From D towards DQG, one inequality at a time: trioxidane (HOOOH) with O1–O2 at 2 Å, (6e, 6o)

The model geometry is C2, with these bond lengths in Å: O1–O2, O2–O3 1.40; O1–H1, O3–H2 0.97. Angles: O3–O2–O1 108°, H1–O1–O2 103°. Dihedral: O3–O2–O1–H1 82°. From there O1–O2 is set to 2 Å, the pieces moving rigidly. H is the Coulomb Hamiltonian of 6 electrons in the 6 natural orbitals of a singlet CASSCF/cc-pVDZ solution, with 10 inner orbitals kept full. This finite model is defined by its integrals in double precision, and its lower bounds say nothing about the continuum.

Orbitals (main atomic weights):
1: σ(O1–H1); O1 2p 65%, H1 1s 30%
2: σ(O2–O3); O2 2p 49%, O3 2p 49%
3: σ(O1–O2); O1 2p 50%, O2 2p 47%
4: σ*(O1–O2); O1 2p 49%, O2 2p 46%
5: σ*(O2–O3); O2 2p 43%, O3 2p 42%
6: σ*(O1–H1); H1 1s 61%, O1 2p 23%

The determinant Φ with occupations |222000⟩ lies at −225.4407 hartree. E is H's lowest singlet eigenvalue, in millihartree (mEh) from there, and −E will be called the correlation energy. Starting from the D lower bound, how much does each short violated inequality of type Q or G buy?

Energy bounds are rounded outwards (lower ones down, upper ones up). The gaps and percentages that follow come from the printed numbers.

⟨H⟩ is linear in the one- and two-electron density matrices (the moments), so its minimum under conditions that every state obeys is a lower bound, here certified in interval arithmetic. The minimizing moments are called the optimum. With annihilators a, occupations n = a†a and their total N, ⟨B†B⟩ ≥ 0 for any linear combination B of monomials aa (D), a†a† (Q) or a†a (G). The moments are spin-invariant, and obey the sum rules ⟨X(N − 6)⟩ = ⟨XS_z⟩ = 0 for X = 1 or a†a.

Full CI (175 singlet functions) gives a state Ψ with the leading weights |222000⟩ 0.763, |220200⟩ 0.191, |202020⟩ 0.023, |022002⟩ 0.0079, |200220⟩ 0.0062, |211110⟩ 0.0035 and occupations 1.976, 1.937, 1.594, 0.407, 0.063, 0.024. Ψ proves E ≤ −208.32 and is numerically exact, so a lower bound's gap to that is its own slack. D gives E ≥ −3424.4, a gap of 1544% of the correlation energy, and DQG gives E ≥ −214.56 (3.0%, in 0.1 s). Each step below finds a few monomials that expose a violation in the last optimum, imposes the condition on all their combinations (a small block of its matrix), and minimizes again. Progress is given as a share of the way from D to DQG. Moments are uncertified, and those of the D optimum include the occupations 2.848, 2.880, 0.002, 0.001, 0.119, 0.150.

Step 1. The optimum violates G on orbitals 1 [σ(O1–H1)] and 2 [σ(O2–O3)]. For B = a†₂↑a₁↓, B†B = n₁↓(1−n₂↑) = n₁↓ − n₁↓n₂↑ has the mean 0.031 in Ψ, but −2.674 in that optimum. Then E ≥ −2858.7, up by 565.7, and 18% of the way.

Step 2. The optimum violates Q on orbital 1 [σ(O1–H1)]. For B = a†₁↑a†₁↓, B†B = (1−n₁↑)(1−n₁↓) = 1 − n₁↑ − n₁↓ + n₁↑n₁↓ has the mean 0.011 in Ψ, but −1.851 in that optimum. Then E ≥ −2435.2, up by 423.5, and 31% of the way.

Step 3. The optimum violates G on orbitals 2 [σ(O2–O3)], 3 [σ(O1–O2)] and 4 [σ*(O1–O2)]. Take B₁ = a†₄↑a₂↓ and B₂ = a†₃↑a₂↓.
rounded mean of | Ψ | after step 2
B₁†B₁ = n₂↓(1−n₄↑) = n₂↓ − n₂↓n₄↑ | 0.773 | −0.152
B₂†B₂ = n₂↓(1−n₃↑) = n₂↓ − n₂↓n₃↑ | 0.195 | −0.392
B₁†B₂ = −n₂↓a†₃↑a₄↑ | 0.000 | 1.394
The last column's −0.392 for B₂ is already impossible, and the cross term makes it worse. For B = B₁ − B₂, ⟨B†B⟩ = −0.152 − 0.392 − 2×1.394 = −3.332, against 0.968 in Ψ. Then E ≥ −1996.7, up by 438.5, and 44% of the way.

Step 4. The optimum violates Q on orbital 2 [σ(O2–O3)]. For B = a†₂↑a†₂↓, B†B = (1−n₂↑)(1−n₂↓) = 1 − n₂↑ − n₂↓ + n₂↑n₂↓ has the mean 0.029 in Ψ, but −0.725 in that optimum. Then E ≥ −1950.7, up by 46.0, and 46% of the way.

Step 5. The optimum violates G on orbitals 3 [σ(O1–O2)] and 4 [σ*(O1–O2)]. Take B₁ = a†₄↓a₃↓ and B₂ = a†₃↑a₄↑.
rounded mean of | Ψ | after step 4
B₁†B₁ = n₃↓(1−n₄↓) = n₃↓ − n₃↓n₄↓ | 0.795 | 0.009
B₂†B₂ = (1−n₃↑)n₄↑ = n₄↑ − n₃↑n₄↑ | 0.202 | −0.120
B₁†B₂ = a†₃↓a₄↓a†₃↑a₄↑ = a†₃↑a†₃↓a₄↓a₄↑ | −0.398 | −1.146
The last column's −0.120 for B₂ is already impossible, and the cross term makes it worse. For B = B₁ + B₂, ⟨B†B⟩ = 0.009 − 0.120 − 2×1.146 = −2.403, against 0.201 in Ψ. Then E ≥ −1883.0, up by 67.7, and 48% of the way.

Step 6. The optimum violates G on orbitals 1 [σ(O1–H1)], 3 [σ(O1–O2)] and 4 [σ*(O1–O2)]. Take B₁ = a†₁↑a₃↑ and B₂ = a†₁↑a₄↑.
rounded mean of | Ψ | after step 5
B₁†B₁ = (1−n₁↑)n₃↑ = n₃↑ − n₁↑n₃↑ | 0.009 | 0.113
B₂†B₂ = (1−n₁↑)n₄↑ = n₄↑ − n₁↑n₄↑ | 0.003 | 0.087
B₁†B₂ = (1 − n₁↑)a†₃↑a₄↑ | 0.000 | −0.505
In the last column the cross term's size exceeds the Cauchy–Schwarz limit √(0.113×0.087) = 0.099. For B = B₁ + B₂, ⟨B†B⟩ = 0.113 + 0.087 − 2×0.505 = −0.810, against 0.012 in Ψ. Then E ≥ −1862.7, up by 20.3, and 49% of the way.

Step 7. The optimum violates Q on orbitals 1 [σ(O1–H1)] and 2 [σ(O2–O3)]. Take B₁ = a†₂↑a†₂↓ and B₂ = a†₁↑a†₁↓.
rounded mean of | Ψ | after step 6
B₁†B₁ = (1−n₂↑)(1−n₂↓) = 1 − n₂↑ − n₂↓ + n₂↑n₂↓ | 0.029 | 0.000
B₂†B₂ = (1−n₁↑)(1−n₁↓) = 1 − n₁↑ − n₁↓ + n₁↑n₁↓ | 0.011 | 0.000
B₁†B₂ = a₂↓a₂↑a†₁↑a†₁↓ = a†₁↑a†₁↓a₂↓a₂↑ | 0.000 | 0.386
In the last column B₁ has a mean square of about zero, which by Cauchy–Schwarz leaves no room for such a cross term. For B = B₁ − B₂, ⟨B†B⟩ = 0.000 + 0.000 − 2×0.386 = −0.772, against 0.040 in Ψ. Then E ≥ −1862.6, up by 0.1, and 49% of the way.

Step 8. The optimum violates G on orbitals 1 [σ(O1–H1)], 3 [σ(O1–O2)] and 4 [σ*(O1–O2)]. Take B₁ = a†₁↑a₄↓ and B₂ = a†₁↑a₃↓.
rounded mean of | Ψ | after step 7
B₁†B₁ = (1−n₁↑)n₄↓ = n₄↓ − n₁↑n₄↓ | 0.003 | 0.082
B₂†B₂ = (1−n₁↑)n₃↓ = n₃↓ − n₁↑n₃↓ | 0.008 | 0.080
B₁†B₂ = (1 − n₁↑)a†₄↓a₃↓ | 0.000 | −0.465
In the last column the cross term's size exceeds the Cauchy–Schwarz limit √(0.082×0.080) = 0.081. For B = B₁ + B₂, ⟨B†B⟩ = 0.082 + 0.080 − 2×0.465 = −0.768, against 0.011 in Ψ. Then E ≥ −1806.9, up by 55.7, and 50% of the way.

Step 9. The optimum violates G on orbitals 1 [σ(O1–H1)], 2 [σ(O2–O3)] and 5 [σ*(O2–O3)]. Take B₁ = a†₅↑a₁↓ and B₂ = a†₂↑a₁↓.
rounded mean of | Ψ | after step 8
B₁†B₁ = n₁↓(1−n₅↑) = n₁↓ − n₁↓n₅↑ | 0.957 | 0.086
B₂†B₂ = n₁↓(1−n₂↑) = n₁↓ − n₁↓n₂↑ | 0.031 | 0.000
B₁†B₂ = −n₁↓a†₂↑a₅↑ | 0.000 | −0.732
In the last column B₂ has a mean square of about zero, which by Cauchy–Schwarz leaves no room for such a cross term. For B = B₁ + B₂, ⟨B†B⟩ = 0.086 + 0.000 − 2×0.732 = −1.378, against 0.988 in Ψ. Then E ≥ −1704.0, up by 102.9, and 54% of the way.

Step 10. The optimum violates Q on orbitals 1 [σ(O1–H1)] and 6 [σ*(O1–H1)]. Take B₁ = a†₁↑a†₁↓ and B₂ = a†₁↑a†₆↓.
rounded mean of | Ψ | after step 9
B₁†B₁ = (1−n₁↑)(1−n₁↓) = 1 − n₁↑ − n₁↓ + n₁↑n₁↓ | 0.011 | 0.000
B₂†B₂ = (1−n₁↑)(1−n₆↓) = 1 − n₁↑ − n₆↓ + n₁↑n₆↓ | 0.001 | −0.009
B₁†B₂ = −(1 − n₁↑)a†₆↓a₁↓ | 0.000 | −0.430
The last column's −0.009 for B₂ is already impossible, and the cross term makes it worse. For B = B₁ + B₂, ⟨B†B⟩ = 0.000 − 0.009 − 2×0.430 = −0.869, against 0.012 in Ψ. Then E ≥ −1601.9, up by 102.1, and 57% of the way.

Some later steps, taken in the same way:
step | type | the block's lowest eigenvalue | E ≥ | of the way | gap over −E
15 | Q | −0.32 | −1319.5 | 66% | 533%
20 | Q | −0.18 | −1109.4 | 72% | 433%
30 | G | −0.17 | −1090.2 | 73% | 423%
40 | G | −0.20 | −1076.3 | 73% | 417%

At step 10, withdrawing the block of step 1, 2, 3, 4, 5, 6, 7, 8, 9 or 10 would cost under 0.1, under 0.1, 146.5, under 0.1, 243.6, 17.4, 0.1, 154.3, 125.0 or 102.1 mEh. After step 40, the whole matrices still have an eigenvalue of −0.48 in Q and −1.8 in G.